Proving the ground-state spin of a complete bipartite graph of 3 and 4 sites as a site energy varies

The seven sites have one orbital each, and the 12 bonds are 3–4, 1–4, 1–5, 1–6, 1–7, 2–4, 2–5, 2–6, 2–7, 3–5, 3–6 and 3–7. The Hamiltonian is H = −t Σ hᵢⱼ + U Σ nᵢ↑nᵢ↓, where hᵢⱼ = Σσ (c†ᵢσ cⱼσ + h.c.) hops along a bond. Here t = 1 and U = 12, so energies are in units of t.

Let H(λ) be this Hamiltonian with the energy of sites 4, 5 and 6 lowered by λ. E(S) is the finite model's lowest energy with four electrons and total spin S. Which spin is lowest at each point of 0 ≤ λ ≤ 2?

Lower bounds are rounded down, intervals where the spin is proved are rounded inwards, and those that contain a crossing outwards. Percentages come from the printed intervals.

Values on a grid prove nothing in between, but each E is a minimum of functions linear in λ, and so is concave. It therefore lies above the chord through any two lower bounds, between their points, and below the straight line ⟨H(λ)⟩ of any one trial state, whose slope is that state's occupation of the shifted sites, with a minus sign. The lower bounds below come from verified Cholesky factorizations (the numbers of multiplets are 196 for S = 0 and 210 for S = 1; 0.2 s in all), and the lines from the lowest state at each point, rounded upwards.

λ | E(0) ≥ | line above E(0) | E(1) ≥ | line above E(1) | other spins ≥
0 | −5.4543 | −5.4542 − 2.2337λ | −5.2421 | −5.242 − 2.4818λ | −3.4642
0.95 | −7.6743 | −5.3648 − 2.4309λ | −7.6732 | −5.1996 − 2.6037λ | −5.9987
1 | −7.7961 | −5.3561 − 2.4398λ | −7.8035 | −5.195 − 2.6083λ | −6.1342
2 | −10.3168 | −5.1283 − 2.5941λ | −10.4569 | −5.0631 − 2.6968λ | −8.8835

The lines above E(1) from λ = 1 and 2 meet at λ ≈ 1.490395, at a height of −9.0824. The nearest rival chord, under E(0), is at −9.0322 there and clears both ends too, so S = 1 on that whole interval. Between λ = 1 and 0.95, the chord under E(0) minus the line −5.195 − 2.6083λ above E(1) goes from 0.0072 to −0.001415, which gives S = 1 from 1 down to 0.959. The points were chosen one at a time, each near the middle of a long stretch that was still open. Using every interval's chords and the lines from its two ends, they decide this much:

point added | proved | share of the range left open
0 and 2 | S = 0 on (0, 0.56); S = 1 on (1.48, 2) | 46%
1 | S = 0 on (0, 0.937); S = 1 on (0.973, 2) | 1.8%
0.95 | S = 0 on (0, 0.9554); S = 1 on (0.9571, 2) | 0.085%

The singlet and the triplet cross somewhere in 0.9554 ≤ λ ≤ 0.9571. At λ = 0.95 their lines' slopes are −2.4309 and −2.6037, so raising λ favours the triplet.